BeHe₃⁹⁺ as a chain of two pairs: a two-sided bound from Temple's inequality, with the next level bounded by Sturmians

An electron moves around these fixed nuclei, with positions (x, y, z) in bohr:
  1: charge 4 at (0, 0, −0.509)
  2: charge 2 at (0, 0, 0.291)
  3: charge 2 at (0, 0, 1.491)
  4: charge 2 at (0, 0, 2.291)
E is the ground-state energy. In atomic units, without the constant repulsion between the nuclei, H = −∇²/2 + V, where V is the sum over the nuclei of −(charge)/(distance from the nucleus). Write Δ for ∇².
A variational calculation with many Gaussians gives E ≈ −12.384 (computed). It guides the search, but the proof does not rely on it. The task is to bound E from both sides, without a basis set. Proved bounds are rounded outwards at each step, and the window comes from the printed bounds.

Let E₁ be the next level among states that are even in x and y, as the lowest one is. On these states (H − E)(H − E₁) ≥ 0, as no level lies between. For a trial state with mean ⟨H⟩ < E₁ and variance σ² = ⟨H²⟩ − ⟨H⟩², that gives
  ⟨H⟩ − σ²/(E₁ − ⟨H⟩) ≤ E ≤ ⟨H⟩ (Temple's inequality).
E₁ may be replaced by a proved lower bound that is still above ⟨H⟩, but not by a variational estimate, which is too high. So first bound E₁ from below.

Let T = (k² − ∇²)/2. By the Birman–Schwinger principle, H has as many levels below −k²/2 as −kT⁻¹V has eigenvalues above k. For one nucleus of charge Z, that operator's eigenvalues are Z/n, and its eigenfunctions are the Sturmians of shell n, which are hydrogen-like orbitals that all have the exponent k. Keep the shells n ≤ N on each nucleus, and raise its other eigenvalues to Z/(N + 1). In the inner product ⟨f|T|g⟩, that gives
  −kT⁻¹V ≤ C + F,
where the number C is the sum of Z/(N + 1) over the nuclei, and F is the sum of Z(1/n − 1/(N + 1)) times the projection on each shell that is kept. F has finite rank, so its eigenvalues are those of a small matrix of the Sturmians' overlaps. These are polynomials times exponentials, such as (1 + kR) exp(−kR) for two 1s Sturmians a distance R apart. If C plus F's second largest eigenvalue on these states is at most k, then E₁ ≥ −k²/2. Here are the smallest such k, rounded up, as shells are added:
  N | size of the matrix | C | k | F's two largest eigenvalues | −k²/2, rounded down
  1 | 4 | 5.000 | 6.05 | 2.004, 1.047 | −18.4
  2 | 12 | 3.333 | 4.86 | 2.736, 1.522 | −11.9
  3 | 28 | 2.500 | 4.43 | 3.199, 1.923 | −9.9
At k = 4.43, the condition was verified in interval arithmetic, which proves E₁ ≥ −9.9.

Terms that are alike share a coefficient, and are written as sums:
  Σ is over all the nuclei
  Σ_A is over nucleus 1
  Σ_B is over nucleus 2
  Σ_K is over the pair (1, 2), 0.80 apart
  Σ_L is over the pair (3, 4), 0.80 apart
  Σ_M is over the pair (2, 3), 1.2 apart
Inside a sum, a is the electron's distance from the first nucleus and b from the second. So |∇a| = 1 and Δa = 2/a, and c = ∇a·∇b is the cosine of the angle between the directions to the two nuclei. Also r² = x² + y² + z².

Now take ψ = P, with P a combination of Slater-like functions, so that Hψ = VP − ΔP/2. The variance is the mean square of Hψ/ψ − ⟨H⟩, the deviation of the local energy. The tables of regions show where that is large, but do not steer the search. Each round scans a fixed list of functions, with exponents and constants sized from the variational calculation, skipping any that are nearly combinations of those in use. Of the candidates that do not raise ⟨H⟩ too far, it keeps the one that gives the least σ². The others shown are sampled afterwards, favouring a low σ² or ⟨H⟩ but leaving out near-ties with the one kept. These rounds are only computed, and the last state is then treated rigorously.

Using the computed E, draw an exponent at random near 0.9√(−2E), and round it. Start with equal orbitals on all the nuclei, P = Σ(exp(−4.7a)).
Then ⟨H⟩ ≈ −8.04 and σ² ≈ 110. As ⟨H⟩ is above −9.9, this gives no lower bound yet.

Round 1. The variance comes from these regions:
  region | probability | share of σ² | mean deviation there
  within 0.2 of nucleus 1 | 6% | 1% | −2.4
  within 0.2 of nucleus 2 | 7% | 26% | 12
  within 0.2 of nucleus 3 | 7% | 29% | 13
  within 0.2 of nucleus 4 | 6% | 31% | 15
  in between | 58% | 9% | −2.7
  over 0.5 from every nucleus | 16% | 4% | −5
Some of the candidates have these Laplacians:
  f = exp(−4.7√(0.3 + r²)), Δf = (22.09r²/(0.3 + r²) + 4.7r²/((0.3 + r²)√(0.3 + r²)) − 14.1/√(0.3 + r²)) exp(−4.7√(0.3 + r²)).
  f = Σ_A(exp(−4.7a)/(0.3 + a)), Δf = Σ_A((−9.4/(a(0.3 + a)) + 22.09/(0.3 + a) − 2/(a(0.3 + a)²) + 9.4/(0.3 + a)² + 2/(0.3 + a)³) exp(−4.7a)).
  f = Σ_M(ab exp(−3a − 3b)), Δf = Σ_M((2a/b + 2b/a − 6a(2 + c) − 6b(2 + c) + 2c + 18ab(1 + c)) exp(−3a − 3b)).
  f = Σ_K(exp(−3.76a − 0.94b)), Δf = Σ_K((−7.52/a − 1.88/b + 0.8836(17 + 8c)) exp(−3.76a − 0.94b)).
With the coefficients that minimize σ² for each of the 90 candidates, the results include:
  function | its coefficient | ⟨H⟩ | σ²
  exp(−4.7√(0.3 + r²)) | 32 | −10.18 | 18.4
  Σ_A(exp(−4.7a)/(0.3 + a)) | no gain (meaning under about 1%)
  Σ_M(ab exp(−3a − 3b)) | 99 | −8.47 | 11.7
  Σ_K(exp(−3.76a − 0.94b)) | 64 | −12.27 | 2.62
Keep Σ_K(exp(−3.76a − 0.94b)). Rounded, P = Σ(exp(−4.7a)) + 60 Σ_K(exp(−3.76a − 0.94b)).
Then ⟨H⟩ ≈ −12.27 and σ² ≈ 2.6. Temple's correction is about 2.6/2.4 ≈ 1.1.

Round 2. The variance comes from these regions:
  region | probability | share of σ² | mean deviation there
  within 0.2 of nucleus 1 | 20% | 38% | −0.4
  within 0.2 of nucleus 2 | 1% | 2% | −2.4
  within 0.2 of nucleus 3 | under 0.5% | 5% | 17
  within 0.2 of nucleus 4 | under 0.5% | 5% | 19
  in between | 61% | 46% | 0.3
  over 0.5 from every nucleus | 18% | 4% | −0.5
Some of the candidates have these Laplacians:
  f = exp(−6√(0.3 + r²)), Δf = (36r²/(0.3 + r²) + 6r²/((0.3 + r²)√(0.3 + r²)) − 18/√(0.3 + r²)) exp(−6√(0.3 + r²)).
  f = Σ_L(exp(−2.35a − 4.7b)), Δf = Σ_L((−4.7/a − 9.4/b + 5.5225(5 + 4c)) exp(−2.35a − 4.7b)).
  f = Σ_M(ab exp(−2.35a − 2.35b)), Δf = Σ_M((2a/b + 2b/a − 4.7a(2 + c) − 4.7b(2 + c) + 2c + 11.045ab(1 + c)) exp(−2.35a − 2.35b)).
  f = z exp(−4.7√(0.3 + r²))/(0.3 + r²), Δf = (−23.5z/((0.3 + r²)√(0.3 + r²)) − 10z/(0.3 + r²)² + 22.09r²z/(0.3 + r²)² + 23.5r²z/((0.3 + r²)²√(0.3 + r²)) + 8r²z/(0.3 + r²)³) exp(−4.7√(0.3 + r²)).
  f = Σ_K(b² exp(−4.7a)), Δf = Σ_K((6 − 9.4b²/a + 22.09b² − 18.8bc) exp(−4.7a)).
  f = Σ_K(exp(−2.35a − 4.7b)), Δf = Σ_K((−4.7/a − 9.4/b + 5.5225(5 + 4c)) exp(−2.35a − 4.7b)).
With the coefficients that minimize σ² for each of the 89 candidates, the results include:
  function | its coefficient | ⟨H⟩ | σ²
  exp(−6√(0.3 + r²)) | −25 | −12.274 | 2.53
  Σ_L(exp(−2.35a − 4.7b)) | −4.8 | −12.279 | 2.50
  Σ_M(ab exp(−2.35a − 2.35b)) | 13 | −12.272 | 2.53
  z exp(−4.7√(0.3 + r²))/(0.3 + r²) | 36 | −12.317 | 1.79
  Σ_K(b² exp(−4.7a)) | 19 | −12.334 | 0.529
  Σ_K(exp(−2.35a − 4.7b)) | no gain
Keep Σ_K(b² exp(−4.7a)). Rounded, P = Σ(exp(−4.7a)) + 100 Σ_K(exp(−3.76a − 0.94b)) + 20 Σ_K(b² exp(−4.7a)).
Then ⟨H⟩ ≈ −12.33 and σ² ≈ 0.53. Temple's correction is about 0.53/2.4 ≈ 0.22.

Round 3. The variance comes from these regions:
  region | probability | share of σ² | mean deviation there
  within 0.2 of nucleus 1 | 21% | 8% | −0.29
  within 0.2 of nucleus 2 | under 0.5% | 18% | −3.8
  within 0.2 of nucleus 3 | under 0.5% | 6% | 16
  within 0.2 of nucleus 4 | under 0.5% | 6% | 19
  in between | 59% | 38% | 0.1
  over 0.5 from every nucleus | 20% | 24% | 0.2
Some of the candidates have these Laplacians:
  f = Σ_K((a − b)² exp(−2.35a − 2.35b)), Δf = Σ_K((4(a − b)/a − 4.7(a − b)²/a − 4(a − b)/b − 4.7(a − b)²/b + 4(1 − c) + 11.045(1 + c)(a − b)²) exp(−2.35a − 2.35b)).
  f = Σ_B(exp(−4.7a)), Δf = Σ_B((22.09 − 9.4/a) exp(−4.7a)).
  f = Σ_B(exp(−4.7a)/(0.3 + a)), Δf = Σ_B((−9.4/(a(0.3 + a)) + 22.09/(0.3 + a) − 2/(a(0.3 + a)²) + 9.4/(0.3 + a)² + 2/(0.3 + a)³) exp(−4.7a)).
  f = Σ_M(exp(−3.76a − 0.94b)), Δf = Σ_M((−7.52/a − 1.88/b + 0.8836(17 + 8c)) exp(−3.76a − 0.94b)).
  f = Σ_K(exp(−4.7a)/(0.3 + b)), Δf = Σ_K((−9.4/(a(0.3 + b)) + 22.09/(0.3 + b) − 2/(b(0.3 + b)²) + 9.4c/(0.3 + b)² + 2/(0.3 + b)³) exp(−4.7a)).
With the coefficients that minimize σ² for each of the 88 candidates, the results include:
  function | its coefficient | ⟨H⟩ | σ²
  Σ_K((a − b)² exp(−2.35a − 2.35b)) | 580 | −12.349 | 0.291
  Σ_B(exp(−4.7a)) | 12 | −12.351 | 0.377
  Σ_B(exp(−4.7a)/(0.3 + a)) | 0.68 | −12.337 | 0.457
  Σ_M(exp(−3.76a − 0.94b)) | 44 | −12.362 | 0.334
  Σ_K(exp(−4.7a)/(0.3 + b)) | 4.4 | −12.334 | 0.495
Keep Σ_K((a − b)² exp(−2.35a − 2.35b)). Rounded, P = Σ(exp(−4.7a)) + 2300 Σ_K(exp(−3.76a − 0.94b)) + 400 Σ_K(b² exp(−4.7a)) + 600 Σ_K((a − b)² exp(−2.35a − 2.35b)).
Then ⟨H⟩ ≈ −12.35 and σ² ≈ 0.29. Temple's correction is about 0.29/2.5 ≈ 0.12.

Round 4. The variance comes from these regions:
  region | probability | share of σ² | mean deviation there
  within 0.2 of nucleus 1 | 21% | 8% | −0.04
  within 0.2 of nucleus 2 | 1% | 5% | −0.4
  over 0.5 from every nucleus | 19% | 41% | within ±0.05
  elsewhere | 59% | 46% | 0.02
Some of the candidates have these Laplacians:
  f = Σ_L(exp(−4.7a − 2.35b)), Δf = Σ_L((−9.4/a − 4.7/b + 5.5225(5 + 4c)) exp(−4.7a − 2.35b)).
  f = Σ_B(a exp(−4.7a)), Δf = Σ_B((2/a − 18.8 + 22.09a) exp(−4.7a)).
  f = Σ_K(a exp(−4.7b)), Δf = Σ_K((2/a − 9.4a/b + 22.09a − 9.4c) exp(−4.7b)).
With the coefficients that minimize σ² for each of the 87 candidates, the results include:
  function | its coefficient | ⟨H⟩ | σ²
  Σ_L(exp(−4.7a − 2.35b)) | no gain
  Σ_B(a exp(−4.7a)) | 50 | −12.370 | 0.193
  Σ_K(a exp(−4.7b)) | no gain
  exp(−4.7√(0.3 + r²)) | −240 | −12.368 | 0.225
Keep Σ_B(a exp(−4.7a)). Rounded, P = Σ(exp(−4.7a)) + 600 Σ_K(exp(−3.76a − 0.94b)) + 100 Σ_K(b² exp(−4.7a)) + 230 Σ_K((a − b)² exp(−2.35a − 2.35b)) + 50 Σ_B(a exp(−4.7a)).
Then ⟨H⟩ ≈ −12.368 and σ² ≈ 0.19. Temple's correction is about 0.19/2.5 ≈ 0.076.

Round 5. The variance comes from these regions:
  region | probability | share of σ² | mean deviation there
  within 0.2 of nucleus 1 | 20% | 12% | within ±0.005
  within 0.2 of nucleus 2 | 1% | 5% | 0.3
  over 0.5 from every nucleus | 20% | 47% | within ±0.05
  elsewhere | 59% | 36% | within ±0.005
Some of the candidates have these Laplacians:
  f = Σ_A(a exp(−6a)), Δf = Σ_A((2/a − 24 + 36a) exp(−6a)).
  f = r² exp(−4.7√(0.1 + r²)), Δf = (6 + 22.09r⁴/(0.1 + r²) + 4.7r⁴/((0.1 + r²)√(0.1 + r²)) − 32.9r²/√(0.1 + r²)) exp(−4.7√(0.1 + r²)).
  f = z² exp(−4.7√(0.1 + r²))/(0.1 + r²), Δf = (2/(0.1 + r²) − 32.9z²/((0.1 + r²)√(0.1 + r²)) − 14z²/(0.1 + r²)² + 22.09r²z²/(0.1 + r²)² + 23.5r²z²/((0.1 + r²)²√(0.1 + r²)) + 8r²z²/(0.1 + r²)³) exp(−4.7√(0.1 + r²)).
  f = z² exp(−6√(0.1 + r²)), Δf = (2 + 36r²z²/(0.1 + r²) + 6r²z²/((0.1 + r²)√(0.1 + r²)) − 42z²/√(0.1 + r²)) exp(−6√(0.1 + r²)).
With the coefficients that minimize σ² for each of the 86 candidates, the results include:
  function | its coefficient | ⟨H⟩ | σ²
  Σ_A(a exp(−6a)) | −11 | −12.370 | 0.186
  r² exp(−4.7√(0.1 + r²)) | 43 | −12.371 | 0.184
  z² exp(−4.7√(0.1 + r²))/(0.1 + r²) | −56 | −12.375 | 0.147
  Σ_K(exp(−2.35a − 4.7b)) | no gain
  z² exp(−6√(0.1 + r²)) | −470 | −12.374 | 0.157
Keep z² exp(−4.7√(0.1 + r²))/(0.1 + r²). Rounded, P = Σ(exp(−4.7a)) + 720 Σ_K(exp(−3.76a − 0.94b)) + 100 Σ_K(b² exp(−4.7a)) + 320 Σ_K((a − b)² exp(−2.35a − 2.35b)) + 70 Σ_B(a exp(−4.7a)) − 60z² exp(−4.7√(0.1 + r²))/(0.1 + r²).
Then ⟨H⟩ ≈ −12.375 and σ² ≈ 0.15. Temple's correction is about 0.15/2.5 ≈ 0.060.

Round 6. The variance comes from these regions:
  region | probability | share of σ² | mean deviation there
  within 0.2 of nucleus 1 | 21% | 31% | 0.14
  within 0.2 of nucleus 2 | 1% | 1% | 0.01
  over 0.5 from every nucleus | 19% | 38% | −0.1
  elsewhere | 59% | 30% | −0.03
Some of the candidates have these Laplacians:
  f = Σ_L(exp(−2.35a − 2.35b)/(a + b)), Δf = Σ_L((−4.7/(a(a + b)) − 4.7/(b(a + b)) + 11.045(1 + c)/(a + b) − 2/(a(a + b)²) − 2/(b(a + b)²) + 9.4(1 + c)/(a + b)² + 4(1 + c)/(a + b)³) exp(−2.35a − 2.35b)).
  f = Σ_L((a − b) exp(−4.7a)), Δf = Σ_L((2/a − 9.4(a − b)/a − 2/b + 9.4(c − 1) + 22.09(a − b)) exp(−4.7a)).
  f = Σ_M((a + b) exp(−2.35a − 2.35b)), Δf = Σ_M((2/a − 4.7(a + b)/a + 2/b − 4.7(a + b)/b − 9.4(1 + c) + 11.045(1 + c)(a + b)) exp(−2.35a − 2.35b)).
  f = Σ_K(exp(−7.5a − 7.5b)), Δf = Σ_K((−15/a − 15/b + 112.5(1 + c)) exp(−7.5a − 7.5b)).
With the coefficients that minimize σ² for each of the 85 candidates, the results include:
  function | its coefficient | ⟨H⟩ | σ²
  Σ_L(exp(−2.35a − 2.35b)/(a + b)) | no gain
  Σ_L((a − b) exp(−4.7a)) | no gain
  Σ_M((a + b) exp(−2.35a − 2.35b)) | 17 | −12.375 | 0.145
  Σ_K(exp(−7.5a − 7.5b)) | −900 | −12.375 | 0.124
  Σ_A(a exp(−6a)) | no gain
Keep Σ_K(exp(−7.5a − 7.5b)). Rounded, P = Σ(exp(−4.7a)) + 650 Σ_K(exp(−3.76a − 0.94b)) + 90 Σ_K(b² exp(−4.7a)) + 300 Σ_K((a − b)² exp(−2.35a − 2.35b)) + 60 Σ_B(a exp(−4.7a)) − 60z² exp(−4.7√(0.1 + r²))/(0.1 + r²) − 900 Σ_K(exp(−7.5a − 7.5b)).
Then ⟨H⟩ ≈ −12.375 and σ² ≈ 0.12. Temple's correction is about 0.12/2.5 ≈ 0.048.
One more round still finds a gain, but only six rounds were planned, so stop here.

For the last state kept, integration with interval arithmetic on boxes, with separate bounds at the nuclei and far away, gives −12.3770 ≤ ⟨H⟩ ≤ −12.3735 and σ² ≤ 0.127. Temple's correction is at most 0.127/2.47 ≤ 0.0515, which proves −12.4285 ≤ E ≤ −12.3735, a window of 0.055.